Free energy of the hard-core lattice gas on the bisected hexagonal lattice with two types of bond

The infinite bisected hexagonal lattice has sites A to F in each cell (x,y). With a bare letter meaning cell 0, the bonds of type 1 are the translates of A–B, A–C, A–F(0,−1), B–D(−1,0), B–E, B–E(0,−1), C–D, C–E, C–E(1,−1), D–F, E–F and E–F(−1,0); those of type 2 are the translates of A–E, A–E(0,−1), A–E(1,−1), D–E, D–E(1,0) and D–E(1,−1). Each site holds n = 0 or 1 particles. The Boltzmann weight has a factor (1 − nᵢnⱼ) for each bond of type 1, (1/8)^(nᵢnⱼ) for each bond of type 2 and (3/2)^nᵢ for each site. Z sums these weights on a box of N sites with free boundaries. Bound p = lim (ln Z)/N, which is −βf per site.

Bounds are rounded outwards (lower ones down, upper ones up). Gaps and percentages come from the printed numbers.

Give the states 0, 1 independent probabilities (1, 0) on A, D and E; (2/5, 3/5) on B, C and F, which breaks no exclusion. By Gibbs–Bogoliubov, p is at least any state's entropy plus its mean log weight, here 0.3365 + (3/10) ln(3/2), so p ≥ 0.4581.

Order the sites by y, then x, then letter, and write the weight as a product of one factor W per site, which depends on that site and on a few earlier ones, its shield. Summing over the last site turns its W into a number R(shield), and so on backwards, so each site multiplies Z by between min R and max R. Moving a positive factor from some sites in one W to their translates in another leaves p unchanged, and can make R more even. Each site is numbered 0, and its shield 1, 2, … is the first k of its list, but always includes those before the semicolon, with which it interacts.
A: E(1,−1), F(0,−1), E(0,−1); D(−1,0), F(−1,0), E(−1,0), E(2,−1), F(1,−1), E(3,−1), E(−2,0)
B: A, D(−1,0), E(0,−1); F(−1,0), E(1,−1), E(−1,0), E(2,−1), F(1,−1), E(3,−1), E(−2,0)
C: A, E(1,−1); F(−1,0), B, D(−1,0), E(−1,0), E(2,−1), F(1,−1), E(3,−1), F(2,−1)
D: C, E(1,−1); F(−1,0), A, B, D(−1,0), E(2,−1), F(1,−1), E(−1,0), E(3,−1)
E: D, C, B, A, F(−1,0), D(−1,0); E(−1,0), E(2,−1), E(1,−1), F(1,−1)
F: E, D; E(2,−1), E(1,−1), F(1,−1), E(3,−1), F(2,−1), E(−1,0), F(−1,0), E(4,−1)
States that break an exclusion within the shield cannot occur, and are left out.

With nothing moved, only the sites that interact with site 0 matter.
A: With the exclusion already obeyed on 1–2 and 2–3, W = (1 − n₀n₂) · (1/8)^(n₀n₁ + n₀n₃) · (3/2)^n₀, so R(000) = 1 + 3/2 = 5/2, R(001) = R(100) = 1 + 3/16 = 19/16, R(010) = 1, R(101) = 1 + 3/128 = 131/128.
B: W = (1 − n₀n₁)(1 − n₀n₂)(1 − n₀n₃) · (3/2)^n₀, so R(000) = 1 + 3/2 = 5/2, and otherwise R = 1.
C: W = (1 − n₀n₁)(1 − n₀n₂) · (3/2)^n₀, so R(00) = 1 + 3/2 = 5/2, R(01) = R(10) = R(11) = 1.
D: With the exclusion already obeyed on 1–2, W = (1 − n₀n₁) · (1/8)^(n₀n₂) · (3/2)^n₀, so R(00) = 1 + 3/2 = 5/2, R(01) = 1 + 3/16 = 19/16, R(10) = 1.
E: With the exclusion already obeyed on 1–2, 2–4, 3–4, 3–6 and 5–6, W = (1 − n₀n₂)(1 − n₀n₃)(1 − n₀n₅) · (1/8)^(n₀n₁ + n₀n₄ + n₀n₆) · (3/2)^n₀, so R(000000) = 1 + 1.500 = 2.500, R(000001) = R(000100) = R(100000) = 1 + 0.188 = 1.188, R(000101) = R(100001) = R(100100) = 1 + 0.023 = 1.023, R(100101) = 1 + 0.003 = 1.003, and otherwise R = 1.000.
F: W = (1 − n₀n₁)(1 − n₀n₂) · (3/2)^n₀, so R(00) = 1 + 3/2 = 5/2, R(01) = R(10) = R(11) = 1.
Hence, rounding outwards, 1 × 1 × 1 × 1 × 1.000 × 1 ≤ e^(6p) ≤ 5/2 × 5/2 × 5/2 × 5/2 × 2.500 × 5/2, and 0.000 ≤ p ≤ 0.917.

At k = 2, move factors from 1 of B to 0 of A; 1 of C to 0 of A; 2 of C to 0 of E; 1 of D to 0 of C; 2 of D to 0 of E; 2 of F to 0 of D; 1 of F to 0 of E; 1,2 of C to 0,1 of A and 1,2 of F to 0,1 of E.
A: With the exclusion already obeyed on 1–2 and 2–3, W = (1 − n₀n₂) · (1/8)^(n₀n₁ + n₀n₃) · (3/2)^n₀ · (2/5)^n₀ · (1/2)^(n₀ − n₀n₁), so R(000) = 1 + 3/10 = 13/10, R(001) = 1 + 3/80 = 83/80, R(010) = 1, R(100) = 1 + 3/40 = 43/40, R(101) = 1 + 3/320 = 323/320.
B: W = (1 − n₀n₁)(1 − n₀n₂)(1 − n₀n₃) · (3/2)^n₀ · (5/2)^n₁, so R(001) = R(010) = R(011) = 1, and otherwise R = 5/2.
C: W = (1 − n₀n₁)(1 − n₀n₂) · 2^(n₁ − n₁n₂ + n₂), and R = 2 always.
D: With the exclusion already obeyed on 1–2, W = (1 − n₀n₁) · (1/8)^(n₀n₂) · (3/2)^(n₀ + n₁ + n₂) · (2/5)^n₀, so R(00) = 1 + 3/5 = 8/5, R(01) = 3/2 + 9/80 = 129/80, R(10) = 3/2.
E: With the exclusion already obeyed on 1–2, 2–4, 3–4, 3–6 and 5–6, W = (1 − n₀n₂)(1 − n₀n₃)(1 − n₀n₅) · (1/8)^(n₀n₁ + n₀n₄ + n₀n₆) · (1/2)^n₀ · (2/5)^(n₀ − n₀n₁), so R(000000) = 1 + 0.200 = 1.200, R(000001) = R(000100) = 1.025, R(000101) = 1.003, R(100000) = 1.063, R(100001) = R(100100) = 1.008, R(100101) = 1.001, and otherwise R = 1.000.
F: W = (1 − n₀n₁)(1 − n₀n₂) · (3/2)^n₀ · (5/2)^(n₁ − n₁n₂ + n₂), and R = 1 + 3/2 = 5/2 always.
Hence, rounding outwards, 1 × 1 × 2 × 3/2 × 1.000 × 5/2 ≤ e^(6p) ≤ 13/10 × 5/2 × 2 × 129/80 × 1.200 × 5/2, and 0.335 ≤ p ≤ 0.575.

Next, arbitrary moved factors are optimized for each side separately, the lower one by a local search. The upper bound is then the Markov entropy decomposition, which replaces the entropy per site by that of a site given its shield. Gaps are relative to Δ ≈ 0.497, the midpoint of the best bounds.
k | shield states | p ≥ | p ≤ | gap/Δ | time
2 | 45 | 0.493 | 0.520 | 5.4% | 0.2 s
3 | 56 | 0.493 | 0.519 | 5.2% | 0.3 s
4 | 81 | 0.4932 | 0.5010 | 1.6% | 0.4 s
5 | 112 | 0.4932 | 0.5004 | 1.4% | 0.5 s
6 | 173 | 0.4935 | 0.5002 | 1.3% | 0.6 s
7 | 310 | 0.4935 | 0.5000 | 1.3% | 0.7 s
8 | 457 | 0.49677 | 0.49750 | 0.15% | 1 s
9 | 799 | 0.49705 | 0.49716 | 0.022% | 4 s
10 | 1,421 | 0.49705 | 0.49716 | 0.022% | 13 s

The Bethe approximation, 0.4993, lies 0.43% of Δ above the best upper bound. At k = 8, the upper bound is 0.917 with nothing moved, 0.5510 with one-site factors, 0.49843 with pairs, 0.49752 with triples and 0.49750 with four-site factors, as with all factors.

The local distribution that attains the k = 10 upper bound has, uncertified, ⟨nᵢnⱼ⟩ = 0.0004 on type 2 and ⟨nᵢ⟩ = 0.273, against 0 and 0.300 in the product state. With the weight (3/2)^(nᵢ) changed to w^(nᵢ), w = 25/17 gives p ≤ 0.49178 and w = 153/100 gives p ≤ 0.50258. As p is convex in ln w, with slope ⟨nᵢ⟩, chords to p ≥ 0.49705 prove 0.266 ≤ ⟨nᵢ⟩ ≤ 0.280, averaged over sites.